An electron in a layer with a Coulomb-like wall potential and a magnetic field: local-energy bounds

In effective atomic units, H = −½ d²/dz² − 1/z + 0.03125(z − 1)² acts in the 1D continuum region 0 < z < 4, with ψ = 0 on both walls. A magnetic field B = 0.25 lies in the plane of the walls, and the momentum along them centres its parabola at z = 1. Bound E, the second level, from both sides.

Bounds, including intermediate ones, are rounded outwards (lower ones down, upper ones up). Gaps and shortfalls come from the printed numbers.

The terms 0.03125 − 0.0625z + 0.03125z² are at least 0. Removing the wall at z = 4 lowers every level, to the Coulomb level n = 2, so E ≥ −1²/(2·2²) = −0.1250. A share 0.64 of the kinetic energy holds −1/z above its level n = 1, −0.5/0.64. The other 0.36 sees the empty cavity, whose second level exceeds 1.233, so E ≥ 0.36·1.233 − 0.5/0.64 ≥ −0.3374. The tangent 1/z ≤ (1/8)/z² + 2 turns the empty cavity's Bessel order 1/2 into 0. That function's second positive zero exceeds 5.52, so E ≥ 5.52²/32 − 2 ≥ −1.048.

Put z = 4x and write ψ = f(x). On 0 < x < 1,
  Hf = [−x f″ − (8 − x + 8x² − 16x³)f]/(32x).
The boundary conditions are f(0) = 0 and f(1) = 0. Any such f with one simple node and a bounded local energy e = Hf/f is the second eigenfunction of H − e, with eigenvalue 0, so E lies between the extremes of e. The node is put at x = 7/19. For e to stay finite, f needs f″(0) = −8f′(0), f″(1) = 0 and f″(7/19) = 0.

The simplest choice is f = 201341x − 805364x² + 524454x³ + 856612x⁴ − 1149595x⁵ + 372552x⁶ = x(1 − x)(7 − 19x)(28763 − 8218x − 33673x² + 19608x³). Then e = (499647 − 557178x + 335415x² + 157504x³ − 695632x⁴ + 313728x⁵)/(920416 − 262976x − 1077536x² + 627456x³), which is least at x = 1 and greatest at x = 0, so 0.257 ≤ E ≤ 0.543.

Degree 7 allows:
  f = x(1 − x)(7 − 19x)(3087 − 882x − 3857x² + 2752x³ − 380x⁴) = 21609x − 86436x² + 54586x³ + 102788x⁴ − 147495x⁵ + 62168x⁶ − 7220x⁷,
  f′ = 21609 − 172872x + 163758x² + 411152x³ − 737475x⁴ + 373008x⁵ − 50540x⁶,
  f″ = −172872 + 327516x + 1233456x² − 2949900x³ + 1865040x⁴ − 303240x⁵,
  32x·Hf = 385581x² − 1929452x³ + 3219414x⁴ − 2401956x⁵ − 290527x⁶ + 2944496x⁷ − 2864484x⁸ + 1052448x⁹ − 115520x¹⁰,
  e = (55083 − 71042x + 46535x² + 22536x³ − 84108x⁴ + 47072x⁵ − 6080x⁶)/(98784 − 28224x − 123424x² + 88064x³ − 12160x⁴).
Expand both polynomials in x^j(1 − x)^(6 − j):
j | numerator | denominator | ratio
0 | 55083 | 98784 | 0.558
1 | 259456 | 564480 | 0.460
2 | 517570 | 1217216 | 0.425
3 | 599916 | 1287808 | 0.466
4 | 378535 | 711008 | 0.532
5 | 107892 | 197760 | 0.546
6 | 9996 | 23040 | 0.434
The denominators are positive, so f has no other zero and e is a weighted mean of the ratios. Rows 2 and 0 prove 0.425 ≤ E ≤ 0.558.

Degree 11 does better:
  f = x(1 − x)(7 − 19x)(1862 − 532x − 1692x² − 419x³ + 1470x⁴ + 978x⁵ − 2103x⁶ + 1039x⁷ − 171x⁸) = 13034x − 52136x² + 37366x³ + 30951x⁴ − 10964x⁵ − 39335x⁶ − 12219x⁷ + 80533x⁸ − 68168x⁹ + 24187x¹⁰ − 3249x¹¹,
  f′ = 13034 − 104272x + 112098x² + 123804x³ − 54820x⁴ − 236010x⁵ − 85533x⁶ + 644264x⁷ − 613512x⁸ + 241870x⁹ − 35739x¹⁰,
  f″ = −104272 + 224196x + 371412x² − 219280x³ − 1180050x⁴ − 513198x⁵ + 4509848x⁶ − 4908096x⁷ + 2176830x⁸ − 357390x⁹,
  32x·Hf = 205926x² − 826748x³ + 634670x⁴ + 165609x⁵ + 1167162x⁶ − 3868503x⁷ + 4390869x⁸ − 2082561x⁹ − 744042x¹⁰ + 1884051x¹¹ − 1287433x¹² + 412984x¹³ − 51984x¹⁴,
  e = (29418 − 8840x − 22016x² − 34121x³ + 99760x⁴ − 89492x⁵ + 24091x⁶ + 34879x⁷ − 42131x⁸ + 17992x⁹ − 2736x¹⁰)/(59584 − 17024x − 54144x² − 13408x³ + 47040x⁴ + 31296x⁵ − 67296x⁶ + 33248x⁷ − 5472x⁸).
Expand both polynomials in x^j(1 − x)^(10 − j):
j | numerator | denominator | ratio
0 | 29418 | 59584 | 0.49372
1 | 285340 | 578816 | 0.49297
2 | 1222234 | 2473920 | 0.49405
3 | 3001671 | 6090656 | 0.49283
4 | 4679685 | 9519776 | 0.49158
5 | 4859127 | 9870048 | 0.49231
6 | 3401616 | 6903040 | 0.49277
7 | 1591992 | 3236544 | 0.49188
8 | 481113 | 979872 | 0.49100
9 | 85476 | 173952 | 0.49138
10 | 6804 | 13824 | 0.49219
Rows 8 and 2, rounded outwards, prove 0.49099 ≤ E ≤ 0.49405. Subdivision sharpens that to 0.49155 ≤ E ≤ 0.49373, with e least near x = 0.87.

The next level is Δ ≈ 1.46 higher. Polynomials that share a numerical solution's node, near x = 0.3685, are fitted to flatten e about its energy. Checked exactly, they give:
degree | lower | upper | gap/Δ | seconds
8 | 0.483 | 0.501 | 0.012 | 0.01
10 | 0.49203 | 0.49265 | 4.2e-4 | 0.02
12 | 0.492346 | 0.492370 | 1.6e-5 | 0.03
14 | 0.49235773 | 0.49235833 | 4.1e-7 | 0.04

At E ≈ 0.4924 the eigenfunction's series begins x − 4x² + 2.87x³ + 2.34x⁴ − 0.655x⁵, and f/13034 begins x − 4x² + 2.87x³ + 2.37x⁴ − 0.841x⁵. The printed f of degree 11 has ⟨z⟩ ≈ 2.133, against 2.133 for the eigenfunction (both uncertified). Its bounds are 0.0015 Δ apart, while its mean energy is only 3.1e-8 Δ below E (from unrounded values). With the node held at 7/19, the fit of degree 14 gives only 0.4918 ≤ E ≤ 0.4936, a gap of 0.0012 Δ. The comparison bounds fall short of the best upper bound by 0.42 Δ (free atom), 0.57 Δ (shared kinetic energy) and 1.1 Δ (inverse-square tangent).

Local-energy bounds on the same level as the outer wall moves:
outer wall's z | lower | upper
2.8 | 1.3842 | 1.3843
3.6 | 0.6720 | 0.6721
4 | 0.4923 | 0.4924
5.2 | 0.2522 | 0.2523